Delsarte–Yudin bounds for 8 pure states on ℂP⁵ with the Riesz repulsion 1/r²

N = 8 pure states of a system with 6 levels act as classical particles. Unit vectors x and y have the distance r = √(1 − |⟨x,y⟩|²). The energy E sums 1/r² over all 28 pairs, and E₀ is its minimum.

Bounds are rounded outwards (lower ones down, upper ones up) after allowing for numerical error, which can move even a round value. Gaps come from the printed bounds.

With t = |⟨x,y⟩|², a pair has f(t) = 1/(1 − t). The zonal polynomials of ℂP⁵ are P₁ = (6t − 1)/5, P₂ = (28t² − 14t + 1)/15, P₃ = (120t³ − 108t² + 24t − 1)/35, P₄ = (495t⁴ − 660t³ + 270t² − 36t + 1)/70, … By the addition theorem, each structure factor S_k = 1 + (1/4) Σ_pairs P_k(t) is a sum of squares. For h = Σ c_k P_k,
E = 32 c₀ − 4 h(1) + Σ_pairs (f − h) + 4 Σ_(k≥1) c_k S_k,
so E₀ ≥ 32 c₀ − 4 h(1) if h ≤ f and c₁, c₂, … ≥ 0.

Where should h touch f? The uniform moments are ⟨t^j⟩ = 1/6, 1/21, … If S₁ to S_m vanished, a particle's 7 partners would have Σ t^j = 8⟨t^j⟩ − 1 = 1/3, −13/21, … up to j = m. Rule m, the Gauss or Radau quadrature for these sums, puts w partners at each root t of a polynomial. As f's derivatives are nonnegative, its Hermite interpolant there is an h ≤ f. Each has c_k ≥ 0, and proves E₀ ≥ 4 Σ w f. The last column is the rule's own 1 + Σ w P_(m+1)(t), which no real configuration can make negative. All entries are calculated from the unrounded t and w.
m | polynomial | t (w) | f(t) | lower bound | S_(m+1)
1 | 21t − 1 | 1/21 (7) | 1.050 | 29.3999 | 1.2
At m = 2, the rule has a root outside (0, 1). Rule 1 has S₃ = 0.98, S₄ = 0.98, S₅ = 1.0, S₆ = 0.99, S₇ = 1.0, and nothing negative up to k = 12, so by duality those degrees add nothing.

The tangent at t = 0.05 is, to 5 decimals,
h = 1.05263 + 1.10803(t − 0.05)
= 0.99723 + 1.10803t
= 1.1819 + 0.92336 P₁.
Here f − h = (t − 0.05)² f⁽²⁾(ξ)/2 ≥ 0, h(1) = 2.10526 and E₀ ≥ 29.399.

The best of 1000 numerical descents has, numerically, the same distances around every particle. Its pairs lie at t = 0.040 (×24), 0.095 (×4), where f = 1.042, 1.105 (at the unrounded t). Its verified energy gives 29.3999 ≤ E₀ ≤ 29.4168. Random positions average 35.000, so the correlation energy (the amount that the upper bound saves) is 5.583. Relative to the correlation energy, the gap is 0.30% at degree 1.

Of the remaining gap of 0.0169, Σ (f − h) supplies 74.2% (all shares are uncertified, and from unrounded values). Here the trial's pairs are assigned to the relaxed optimum's nearest shell in t:
r | partners, relaxed | partners, trial | share of gap
0.976 | 7.00 | 7 | 74.2%
The S_k supply 25.8%. Forbidding P_k at degree 1 adds the last column to the relative gap. A 0 means zero within the solvers' tolerance.
k | c_k | relaxed S_k | trial S_k | share of gap | loss
1 | 0.919 | 0 | 0.0012 | 25.8% | 25%

No slack term can exceed the gap, so a ground state has every r ≥ 0.91 (by interval bounds on the last f − h; the trial's least is 0.951) and S₁ ≤ 0.0169/(4c₁) ≤ 0.0046.